Two protons and two neutrons in the 0f7/2 shell with a delta force: bounds on the lowest I = 2, T = 0 level

Two protons and two neutrons occupy one j = 7/2 orbit, a finite basis of 16 states, as in the simplest model of ⁴⁴Ti on a ⁴⁰Ca core. In MeV,
H = −2 n₀ − 1.05 n₁ − 0.48 n₂ − 0.49 n₃ − 0.23 n₄ − 0.47 n₅ − 0.12 n₆ − 0.82 n₇,
where n_J counts the pairs of angular momentum J = 0, …, 7 (isospin 1 for even J, 0 for odd). The pair energies are those of an attractive contact force, scaled and rounded. Bound E, the lowest of the four levels with total spin I = 2 and isospin T = 0.

Bounds are rounded outwards (lower ones down, upper ones up), and the certificate's collected terms down. Gaps and percentages come from the printed numbers.

⟨H⟩ depends only on the mean n_J ≥ 0, so minimizing it under any conditions that every state obeys bounds E from below. There are 4·3/2 = 6 pairs, so E ≥ 6·(−2) = −12. Written as a sum over pairs, T² fixes Y = n₀ + n₂ + n₄ + n₆ at T(T + 1)/2 + 3·4·2/8 = 3. Likewise I² fixes X = 2 n₁ + 6 n₂ + 12 n₃ + 20 n₄ + 30 n₅ + 42 n₆ + 56 n₇ at I(I + 1) + 4·2·j(j + 1) = 6 + 126 = 132. These sum rules give −8.62, at n₀ = 3, n₁ = 2/3 and n₇ = 7/3.

The square of the rank-k multipole operator (k = 2, …, 7) can't be negative. Recoupled into pairs, it is G_k = 4 + 2 Σ R_k(J) n_J ≥ 0, with R_k(J) = −8(−1)^J{7/2 7/2 J; 7/2 7/2 k} (a 6j symbol). The isovector one (k ≥ 1) is G′_k = 12 + 2 (Σ_(J even) − 3 Σ_(J odd)) R_k(J) n_J ≥ 0. The SO(5) quasi-spin Casimir gives n₀ = [(4 − v)(18 − v)/4 + t(t + 1)]/8 at seniority v and reduced isospin t. State counting allows (v, t) = (2, 1) and (4, 0), with n₀ = 5/4 and 0, so n₀ ≤ 5/4.

Of these 14 inequalities the minimum violates five. Each step imposes the violated one that raises the bound most. Only the closest runners-up are named.
1. Imposing n₀ ≤ 5/4 gives E ≥ −6.00, at n₀ = 5/4, n₁ = 31/36, n₂ = 7/4 and n₇ = 77/36. In its place, G₅ (which was −2.0) would give −7.64, G₃ (which was −1.8) would give −7.93 and G₇ (which was −0.96) would give −8.11.
Now all 14 hold. For a certificate, subtract the conditions with rounded multipliers, collect terms, and give all 6 pairs the lowest coefficient:
H ≥ H − 1.494 (5/4 − n₀) − 0.553 (Y − 3) − 0.004259 (X − 132)
≥ 0.353 − 1.059 n₀ − 1.059 n₁ − 1.059 n₂ − 0.542 n₃ − 0.869 n₄ − 0.598 n₅ − 0.852 n₆ − 1.059 n₇
≥ 0.353 − 6·1.059 ≥ −6.01. The unrounded certificate, which isn't printed, proves the stronger −6.00.
Leaving out one group at a time, the linear program falls to −7.31 without seniority, and can spare the G′_k, the even-rank G_k or the odd-rank G_k.

Trial states in this sector bound E from above. One of greatest G₂, with n_J ≈ 1.01, 0.73, 1.76, 0.26, 0.22, 0.01, 0.01, 2.00, gives E ≤ −5.45. The best I = 2, T = 0 vector in 65 determinants (10 ms), with n_J ≈ 1.19, 0.60, 1.55, 0.35, 0.21, 0.16, 0.05, 1.90, gives E ≤ −5.59. The best vector's excess of 0.42 MeV over −6.01 comes from the certificate's terms (multiplier times value in the unrounded state), led by 0.517·0.349 for n₃ (43%), 1.494·0.0636 for (5/4 − n₀) (23%), 0.461·0.159 for n₅ (17%), 0.19·0.208 for n₄ (9%) and 0.207·0.0524 for n₆ (3%). The other 5% is rounding.

For O of the form a†a†a† (T1) or a†a†a (T2), the three-body terms of O†O + OO† ≥ 0 cancel, which leaves 37 matrix conditions on the n_J, of size ≤ 8. Step 1 violates four, above all T2 at rank 5/2 and isospin 3/2. That one implies 22 n₀ + 103 n₁ + 21 n₂ + 109 n₃ + 29 n₄ + 62 n₅ + 61 n₆ − 82 n₇ ≥ 0, where step 1 has −22, and this cut alone gives −5.97. With all 37, a minimum (uncertified) has n_J ≈ 1.25, 0.98, 1.54, 0.00, 0.05, 0.00, 0.15, 2.02.
conditions | E ≥ | gap | time
sum rules | −8.62 | 111% | <1 ms
linear program | −6.00 | 15% | 1 ms
+ T1 | −6.00 | 15% | 20 ms
+ T2 | −5.96 | 14% | 40 ms
Gaps to the upper bound are shares of the 2.73 MeV of binding below −2.86, the mean energy of all T = 0 states. So −5.96 ≤ E ≤ −5.59 MeV, with the lower bound from the T2 row, whose own certificate isn't printed.

Nearby spins have these numbers of levels, two lower bounds and upper bound.
I | levels | linear program | + T1, T2 | E ≤
0 | 3 | −7.30 | −6.90 | −6.85
2 | 4 | −6.00 | −5.96 | −5.59
3 | 2 | −4.11 | −3.91 | −3.01
4 | 5 | −5.92 | −5.82 | −5.03
5 | 2 | −4.01 | −3.79 | −3.02
6 | 5 | −5.73 | −5.59 | −4.75
7 | 2 | −3.78 | −3.61 | −2.97
8 | 3 | −3.65 | −3.49 | −3.05
The lowest T = 0 level lies at or below −6.85. Run on all 11 possible spins, listed or not, the linear program proves that it has I = 0, the least bound among the rest being −6.00 at I = 2.